Local energies of the spin-½ XYZ J₁–J₂ chain

Each site n ∈ ℤ has a spin Sₙ of length ½ (ħ = 1), and

H = Σₙ [−SˣₙSˣₙ₊₁ − 0.25 SʸₙSʸₙ₊₁ + 0.5 SᶻₙSᶻₙ₊₁ − 0.5 SˣₙSˣₙ₊₂ − 0.125 SʸₙSʸₙ₊₂ + 0.25 SᶻₙSᶻₙ₊₂].

Bound the ground-state energy per site, e, by Barta's inequality with Jastrow functions.

Bounds are rounded outwards (lower ones down, upper ones and ⟨H⟩ up). Gaps come from the printed bounds.

No off-diagonal element in the z basis is positive. The ground state is then nonnegative, so for any ψ > 0, e is an average of the local energy Hψ/ψ per site over configurations, and at least its minimum.

For ψ = 1 the local energy is −0.09375 on the repeated pattern ↑, −0.46875 on ↑↓ and −0.375 on ↑↑↑↓, and a search of all patterns finds nothing lower than −0.46875.

For ψ = Πₙ u^(2 SᶻₙSᶻₙ₊₁) v^(2 SᶻₙSᶻₙ₊₂), lowering Sᶻₙ and lowering Sᶻₙ₊₁ multiplies ψ by u^(−2Sᶻₙ₋₁ − 2Sᶻₙ₊₂) v^(−2Sᶻₙ₋₂ − 2Sᶻₙ₋₁ − 2Sᶻₙ₊₂ − 2Sᶻₙ₊₃); lowering Sᶻₙ and raising Sᶻₙ₊₁, by u^(−2Sᶻₙ₋₁ + 2Sᶻₙ₊₂) v^(−2Sᶻₙ₋₂ + 2Sᶻₙ₋₁ − 2Sᶻₙ₊₂ + 2Sᶻₙ₊₃); lowering Sᶻₙ and lowering Sᶻₙ₊₂, by u^(−2Sᶻₙ₋₁ − 4Sᶻₙ₊₁ − 2Sᶻₙ₊₃) v^(−2Sᶻₙ₋₂ − 2Sᶻₙ₊₄); lowering Sᶻₙ and raising Sᶻₙ₊₂, by u^(−2Sᶻₙ₋₁ + 2Sᶻₙ₊₃) v^(−2Sᶻₙ₋₂ + 2Sᶻₙ₊₄) (with the values before the move).

pattern | local energy | at u = 5/6, v = 13/14
↑ | 0.1875 − 0.09375u⁻⁴v⁻² − 0.1875u⁻²v⁻⁴ | −0.4011
↑↓ | −0.0625 − 0.3125u²v⁻⁴ − 0.09375u⁴v⁻² | −0.4068
↑↑↓ | −0.0625 − (23/96)v² − (1/6)u² | −0.3848
↑↑↑↓ | −0.25 − (3/64)v⁻² − (5/64)v² | −0.3717
↑↑↓↓ | −0.0625 − 0.15625(u⁻²v⁴ + v²) − 0.09375u²v⁴ | −0.4129
↑↑↑↓↓↓ | 1/48 − (5/24)u⁻² − 0.15625v² | −0.4139

Each piece of the local energy depends on at most seven consecutive spins, so a configuration is a path through overlapping words, and the lowest is a cycle. The table shows a few, including the lowest from a search of them all, the pattern ↑↑↑↓↓↓, so e ≥ −0.4139.

A matrix-product state of bond dimension 32 gives e ≤ −0.39475. Each row below optimizes one factor for every product of z components of its type and of even degree. The factors printed above were simplified, so a row of the same type can do better. A gap is the distance to −0.39475 as a fraction of |e| ≈ 0.39475.

products | factors | e ≥ | gap | some lowest patterns | ⟨H⟩ in ψ | time
pairs, distance ≤ 1 | 1 | −0.46875 | 19% | ↑↓↓, ↑↑↓↓ | −0.37499 | 0.01 s
pairs, distance ≤ 2 | 2 | −0.412 | 4.4% | ↑↓, ↑↑↓↓, ↑↑↑↓↓↓ | −0.39441 | 0.01 s
pairs, distance ≤ 3 | 3 | −0.408 | 3.4% | ↑, ↑↓, ↑↑↓↓ | −0.39438 | 0.01 s
pairs, distance ≤ 4 | 4 | −0.406 | 2.8% | ↑, ↑↓, ↑↑↓↓ | −0.39445 | 0.02 s
pairs, distance ≤ 5 | 5 | −0.406 | 2.8% | ↑, ↑↓, ↑↑↓↓ | −0.39445 | 0.08 s
pairs, distance ≤ 6 | 6 | −0.4044 | 2.4% | ↑↑↓↓, ↑↑↑↓↓↓, ↑↑↓↑↓↓ | not computed | 0.4 s
degree ≤ 4, distance ≤ 5 | 15 | −0.3975 | 0.70% | ↑↓, ↑↑↓↓, ↑↓↓↓↓ | −0.39473 | 0.3 s
degree ≤ 4, distance ≤ 6 | 26 | −0.3966 | 0.47% | ↑↓, ↑↑↓↓, ↑↑↑↑↑↓ | not computed | 2 s

So local energies and that state give −0.3966 ≤ e ≤ −0.39475. The lower bound comes from the optimized factors of the row “degree ≤ 4, distance ≤ 6”, by a separate certificate that is not printed. For comparison, locally translation-invariant density matrices on seven spins give e ≥ −0.39569 (0.6 s), a gap of 0.00094, which is 2.0 times narrower than the 0.00185 of local energies. Altogether, with those density matrices, −0.39569 ≤ e ≤ −0.39475.